Delsarte–Yudin bounds for 128 particles on the sphere S¹⁸ with the Riesz repulsion 1/r⁶

N = 128 classical particles lie on the unit sphere in ℝ¹⁹, and r is the chord between two. The energy E sums 1/r⁶ over all 8128 pairs, and E₀ is its minimum.

Bounds are rounded outwards (lower ones down, upper ones up). Gaps come from the printed bounds.

With t = x·y = 1 − r²/2, a pair has f(t) = 1/(2 − 2t)³. The zonal polynomials of S¹⁸ are P₁ = t, P₂ = (19t² − 1)/18, P₃ = (7t³ − t)/6, P₄ = (161t⁴ − 42t² + 1)/120, … By the addition theorem, each structure factor S_k = 1 + (1/64) Σ_pairs P_k(t) is a sum of squares. For h = Σ c_k P_k,
E = 8192 c₀ − 64 h(1) + Σ_pairs (f − h) + 64 Σ_(k≥1) c_k S_k,
so E₀ ≥ 8192 c₀ − 64 h(1) if h ≤ f and c₁, c₂, … ≥ 0.

Where should h touch f? The uniform moments are ⟨t^j⟩ = 0, 1/19, 0, 1/133, … If S₁ to S_m vanished, a particle's 127 partners would have Σ t^j = 128⟨t^j⟩ − 1 = −1, 109/19, −1, −5/133, … up to j = m. Rule m, the Gauss or Radau quadrature for these sums, puts w partners at each root t of a polynomial. As f's derivatives are nonnegative, its Hermite interpolant there is an h ≤ f. Each has c_k ≥ 0, and proves E₀ ≥ 64 Σ w f. The last column is the rule's own 1 + Σ w P_(m+1)(t), which no real configuration can make negative. All entries are calculated from the unrounded t and w.
m | polynomial | t (w) | f(t) | lower bound | S_(m+1)
1 | 127t + 1 | −0.008 (127) | 0.1221 | 992 | −6.0
2 | (t + 1)(133t − 5) | −1 (5.57), 0.038 (121.43) | 0.01563, 0.1402 | 1095 | −5.3
3 | 114t² + 19t − 5 | −0.309 (42.24), 0.142 (84.76) | 0.05576, 0.1979 | 1224.5 | 0.61
At m = 4 the rule needs w = −0.84 at t = −1. Rule 3 has S₅ = 1.4, S₆ = 1.1, S₇ = 0.86, S₈ = 0.97, S₉ = 1.0, and nothing negative up to k = 16, so by duality those degrees add nothing.

For an explicit h of degree 3, round the nodes to −0.3, −0.3, 0.15, 0.15 (doubled where h is tangent). Calculated unrounded and shown to 5 decimals, f's divided differences are
order 0: 0.0569, 0.0569, 0.20354, 0.20354
order 1: 0.1313, 0.32588, 0.71838
order 2: 0.4324, 0.87223
order 3: 0.97739
h = 0.0569 + 0.1313(t + 0.3) + 0.4324(t + 0.3)² + 0.97739(t + 0.3)²(t − 0.15)
= 0.12201 + 0.39074t + 0.87223t² + 0.97739t³
= 0.16791 + 0.53037 P₁ + 0.82632 P₂ + 0.83776 P₃.
Here f − h = (t + 0.3)²(t − 0.15)² f⁽⁴⁾(ξ)/24 ≥ 0, h(1) = 2.36236 and E₀ ≥ 1224.

The best of 292 numerical descents has, numerically, 128 inequivalent sites, with t from −0.538 to 0.270. Its verified energy gives 1224.5 ≤ E₀ ≤ 1236.6. Random positions average 1542.1, so the correlation energy (the amount that the upper bound saves) is 305.5. Relative to the correlation energy, the gap is 80% at degree 1, 46% at 2 and 4.0% at 3.

Of the remaining gap of 12.1, Σ (f − h) supplies 90.9% (all shares are uncertified, and from unrounded values). Here the trial's pairs are assigned to the relaxed optimum's nearest shell in t:
r | partners, relaxed | partners, trial | share of gap
1.310 | 84.8 | 84.98 | 57.9%
1.618 | 42.2 | 42.02 | 33.0%
The S_k supply 9.1%. Forbidding P_k at degree 3 adds the last column to the relative gap. A 0 means zero within the solvers' tolerance.
k | c_k | relaxed S_k | trial S_k | share of gap | loss
1 | 0.525 | 0 | 2.8×10⁻⁶ | under 0.1% | 279%
2 | 0.813 | 0 | 0.0012 | 0.5% | 76%
3 | 0.798 | 0 | 0.020 | 8.6% | 42%

No slack term can exceed the gap, so a ground state has every r ≥ 0.64 (by interval bounds on the last f − h; the trial's least is 1.209) and S₁ ≤ 12.1/(64c₁) ≤ 0.37, or |Σx| ≤ 6.9.